Density-matrix bounds for CCl as its bond stretches, (9e, 7o)

The bond length is set to r = 1.4, 1.66, 2, 2.4, 2.8, 3.3 and 4.2 Å. At each point H is the Coulomb Hamiltonian of 9 electrons in the 7 natural orbitals of a ²B₁ CASSCF/def2-SVP solution, with 7 inner orbitals (5 a₁, 1 b₁, 1 b₂) kept full. This finite model is defined by its integrals in double precision, and its lower bounds say nothing about the continuum.

Orbitals at 1.66 Å (C2v labels; main atomic weights):
1 (b₁): Cl 3pπ
2 (b₂): π; Cl 3p 88%, C 2p 12%
3 (a₁): σ; Cl 3p 57%, C 2s 30%
4 (a₁): σ on C; C 2s 57%, C 2p 34%
5 (b₁): C 2pπ
6 (b₂): π*; C 2p 87%, Cl 3p 12%
7 (a₁): σ*; C 2p 46%, Cl 3p 32%

E(r) is H's lowest doublet eigenvalue, in millihartree (mEh) from −497.036 hartree. The correlation energy will mean its depth below Φ, the high-spin determinant of these orbitals with most weight in that state. How do the lower bounds hold up along this path, and what do they prove about its shape?

Energy bounds are rounded outwards (lower ones down, upper ones up). The gaps and percentages that follow come from the printed numbers, and are rounded up where marked ≤.

⟨H⟩ is linear in the one- and two-electron density matrices (the moments), so its minimum under conditions that every state obeys is a lower bound, here certified in interval arithmetic. The minimizing moments are called the optimum. With annihilators a, occupations n = a†a and their total N, ⟨B†B⟩ ≥ 0 for any linear combination B of monomials aa (D), a†a† (Q) or a†a (G). For aaa (T1) or a†aa (T2), the three-electron terms cancel in ⟨B†B + BB†⟩ ≥ 0. With S_z = S = 1/2, the sum rules are ⟨X(N↑ − 5)⟩ = ⟨X(N↓ − 4)⟩ = ⟨XS₊⟩ = 0 for X = 1 or a†a.

Full CI gives the trial state Ψ (²B₁), which is numerically exact, so the gaps below are the lower bounds' own slack.
r | natural occupations | weight of Φ | correlation energy | E ≤
1.4 Å | 1.99 1.98 1.98 1.97 1.01 0.05 0.02 | 0.96 | 51.2 | 6.670
1.66 Å | 1.99 1.98 1.98 1.95 1.01 0.07 0.03 | 0.95 | 57.6 | −58.009
2 Å | 1.99 1.97 1.96 1.92 1.01 0.08 0.08 | 0.92 | 67.7 | −34.914
2.4 Å | 1.99 1.95 1.95 1.82 1.01 0.18 0.10 | 0.85 | 84.0 | 10.535
2.8 Å | 2.00 1.95 1.91 1.60 1.00 0.41 0.13 | 0.69 | 110 | 41.800
3.3 Å | 2.00 1.97 1.95 1.27 1.00 0.73 0.07 | 0.51 | 159 | 56.279
4.2 Å | 2.00 2.00 1.95 1.06 1.00 0.94 0.05 | 0.40 | 231 | 60.029
At 3.3 Å and 4.2 Å, Φ is a poor reference. It may lie well above the Hartree–Fock determinant, which would make the relative gaps there look smaller.

Lower bounds, with each gap as a share of the correlation energy:
r | DQ | DQG | DQG+T1 | DQG+T1+T2
1.4 Å | −146.0 (298%) | 2.33 (8.5%) | 4.20 (4.8%) | 6.526 (0.28%)
1.66 Å | −219.7 (281%) | −62.66 (8.1%) | −60.58 (4.5%) | −58.204 (0.34%)
2 Å | −219.0 (272%) | −40.15 (7.7%) | −37.97 (4.5%) | −35.091 (0.26%)
2.4 Å | −207 (259%) | 4.71 (6.9%) | 6.89 (4.3%) | 10.405 (0.15%)
2.8 Å | −218 (236%) | 34.94 (6.2%) | 37.28 (4.1%) | 41.716 (0.076%)
3.3 Å | −245 (189%) | 49.95 (4.0%) | 53.01 (2.1%) | 56.261 (0.011%)
4.2 Å | −282 (148%) | 54.23 (2.5%) | 58.297 (0.75%) | 60.028 (≤ 0.00044%)
mean seconds | 0.1 | 0.2 | 0.5 | 2.9

Next is the DQG optimum, uncertified. An eigenvalue is the least value of a condition's mean square over B with coefficients of norm 1 (– if above −10⁻⁵). At 2.4 Å, 2.8 Å, 3.3 Å and 4.2 Å another doublet is so close that the optimum may resemble a mixture of states.
r | DQG gap | largest difference from Ψ's occupations | T1 eigenvalue | T2 eigenvalue | gap closed by T1
1.4 Å | 4.34 | 0.0092 | −0.0042 | −0.0073 | 43%
1.66 Å | 4.651 | 0.011 | −0.0062 | −0.0095 | 45%
2 Å | 5.236 | 0.020 | −0.0089 | −0.012 | 42%
2.4 Å | 5.825 | 0.044 | −0.016 | −0.020 | 37%
2.8 Å | 6.86 | 0.084 | −0.019 | −0.034 | 34%
3.3 Å | 6.329 | 0.069 | −0.025 | −0.035 | 48%
4.2 Å | 5.799 | 0.043 | −0.028 | −0.036 | 70%

At 1.66 Å, Ψ has the leading weights |2222100⟩ 0.945, |2220120⟩ 0.018, |2112111⟩ 0.0053 (digits are occupations of that point's natural orbitals, in order). The DQG optimum violates T1, for example on orbitals 2 [π], 3 [σ], 4 [σ on C], 6 [π*] and 7 [σ*]. Take B₁ = a₆↓a₄↑a₃↑ and B₂ = a₇↑a₃↑a₂↓ (braces are anticommutators).
rounded mean of | Ψ | DQG
{B₁†, B₁} = n₃↑n₄↑n₆↓ + (1−n₃↑)(1−n₄↑)(1−n₆↓) = 1 − n₃↑ − n₄↑ − n₆↓ + n₃↑n₄↑ + n₃↑n₆↓ + n₄↑n₆↓ | 0.0063 | 0.0037
{B₂†, B₂} = n₂↓n₃↑n₇↑ + (1−n₂↓)(1−n₃↑)(1−n₇↑) | 0.0069 | 0.0036
{B₁†, B₂} = −[n₃↑ + (1−n₃↑)]a†₄↑a†₆↓a₇↑a₂↓ = −a†₄↑a†₆↓a₇↑a₂↓ | −0.0054 | −0.0054
In the last column the cross term's size exceeds the Cauchy–Schwarz limit √(0.0037×0.0036) = 0.0036. For B = B₁ + B₂, ⟨B†B + BB†⟩ = 0.0037 + 0.0036 − 2×0.0054 = −0.0035, against 0.0024 in Ψ. Alone, this 2×2 block gives E ≥ −62.60, closing 1.3% of the gap.

That optimum also violates T2, for example on orbitals 1 [Cl 3pπ], 3 [σ], 4 [σ on C], 5 [C 2pπ] and 7 [σ*]. Take B₁ = a†₁↓a₄↑a₃↑ and B₂ = a†₅↓a₇↑a₃↑.
rounded mean of | Ψ | DQG
{B₁†, B₁} = (1−n₁↓)n₃↑n₄↑ + n₁↓(1−n₃↑)(1−n₄↑) = n₁↓ − n₁↓n₃↑ − n₁↓n₄↑ + n₃↑n₄↑ | 0.0051 | 0.0044
{B₂†, B₂} = n₃↑(1−n₅↓)n₇↑ + (1−n₃↑)n₅↓(1−n₇↑) | 0.0063 | 0.0035
{B₁†, B₂} = [n₃↑ + (1−n₃↑)]a†₄↑a†₅↓a₇↑a₁↓ = a†₄↑a†₅↓a₇↑a₁↓ | −0.0049 | −0.0059
In the last column the cross term's size exceeds the Cauchy–Schwarz limit √(0.0044×0.0035) = 0.0039. For B = B₁ + B₂, ⟨B†B + BB†⟩ = 0.0044 + 0.0035 − 2×0.0059 = −0.0039, against 0.0016 in Ψ. Alone, this 2×2 block gives E ≥ −62.61, closing 1.1% of the gap.

At 2.8 Å, where the DQG gap is largest in mEh, Ψ has the leading weights |2222100⟩ 0.693, |2220120⟩ 0.116, |2221110⟩ 0.077. The DQG optimum violates T2, for example on orbitals 2 [C 2sσ], 4 [σ], 6 [σ*] and 7 [C 2pπ]. Take B₁ = a†₆↓a₇↓a₂↑ and B₂ = a†₄↓a₇↓a₂↑.
rounded mean of | Ψ | DQG
{B₁†, B₁} = n₂↑(1−n₆↓)n₇↓ + (1−n₂↑)n₆↓(1−n₇↓) = n₆↓ − n₂↑n₆↓ + n₂↑n₇↓ − n₆↓n₇↓ | 0.017 | 0.020
{B₂†, B₂} = n₂↑(1−n₄↓)n₇↓ + (1−n₂↑)n₄↓(1−n₇↓) | 0.015 | −0.003
{B₁†, B₂} = −[n₂↑n₇↓ − (1−n₂↑)(1−n₇↓)]a†₄↓a₆↓ = (1 − n₂↑ − n₇↓)a†₄↓a₆↓ | −0.011 | −0.019
The last column's −0.003 for B₂ is already impossible, and the cross term makes it worse. For B = B₁ + B₂, ⟨B†B + BB†⟩ = 0.020 − 0.003 − 2×0.019 = −0.021, against 0.010 in Ψ. Alone, this 2×2 block gives E ≥ 35.09, closing 2.2% of the gap.

That optimum also violates T1, for example on orbitals 4 [σ], 5 [C 2pπ] and 6 [σ*]. For B = a₆↓a₅↓a₄↓, {B†, B} = n₄↓n₅↓n₆↓ + (1−n₄↓)(1−n₅↓)(1−n₆↓) = 1 − n₄↓ − n₅↓ − n₆↓ + n₄↓n₅↓ + n₄↓n₆↓ + n₅↓n₆↓ has the mean 0.001 in Ψ, but −0.006 in that optimum. Alone, this inequality gives E ≥ 35.00, closing 0.9% of the gap.

At 4.2 Å, Ψ has the leading weights |2222100⟩ 0.396, |2220120⟩ 0.339, |2221110⟩ 0.241. The DQG optimum violates T1, for example on orbitals 3 [C 2sσ], 4 [σ], 6 [σ*] and 7 [C 2pπ]. Take B₁ = a₇↓a₄↓a₃↑ and B₂ = a₇↓a₆↑a₃↓.
rounded mean of | Ψ | DQG
{B₁†, B₁} = n₃↑n₄↓n₇↓ + (1−n₃↑)(1−n₄↓)(1−n₇↓) = 1 − n₃↑ − n₄↓ − n₇↓ + n₃↑n₄↓ + n₃↑n₇↓ + n₄↓n₇↓ | 0.000 | 0.009
{B₂†, B₂} = n₃↓n₆↑n₇↓ + (1−n₃↓)(1−n₆↑)(1−n₇↓) | 0.000 | 0.002
{B₁†, B₂} = [n₇↓ + (1−n₇↓)]a†₃↑a†₄↓a₆↑a₃↓ = a†₃↑a†₄↓a₆↑a₃↓ | 0.000 | 0.021
In the last column the cross term's size exceeds the Cauchy–Schwarz limit √(0.009×0.002) = 0.004. For B = B₁ − B₂, ⟨B†B + BB†⟩ = 0.009 + 0.002 − 2×0.021 = −0.031, against 0.000 in Ψ. Alone, this 2×2 block, the better of two tried, gives E ≥ 54.83, closing 10% of the gap.

One point's lower bound and another's upper bound enclose E(4.2 Å) − E(1.66 Å), which the trial energies put at 118.038.
conditions | at least | at most | width over that
DQG | 54.23 − (−58.009) = 112.239 | 60.029 − (−62.66) = 122.689 | 8.9%
DQG+T1 | 58.297 − (−58.009) = 116.306 | 60.029 − (−60.58) = 120.609 | 3.6%
DQG+T1+T2 | 60.028 − (−58.009) = 118.037 | 60.029 − (−58.204) = 118.233 | 0.17%
DQG proves that 1.66 Å is the lowest of these points in this orbital space, whereas DQ cannot rule out 1.4 Å, 2 Å, 2.4 Å, 2.8 Å, 3.3 Å or 4.2 Å.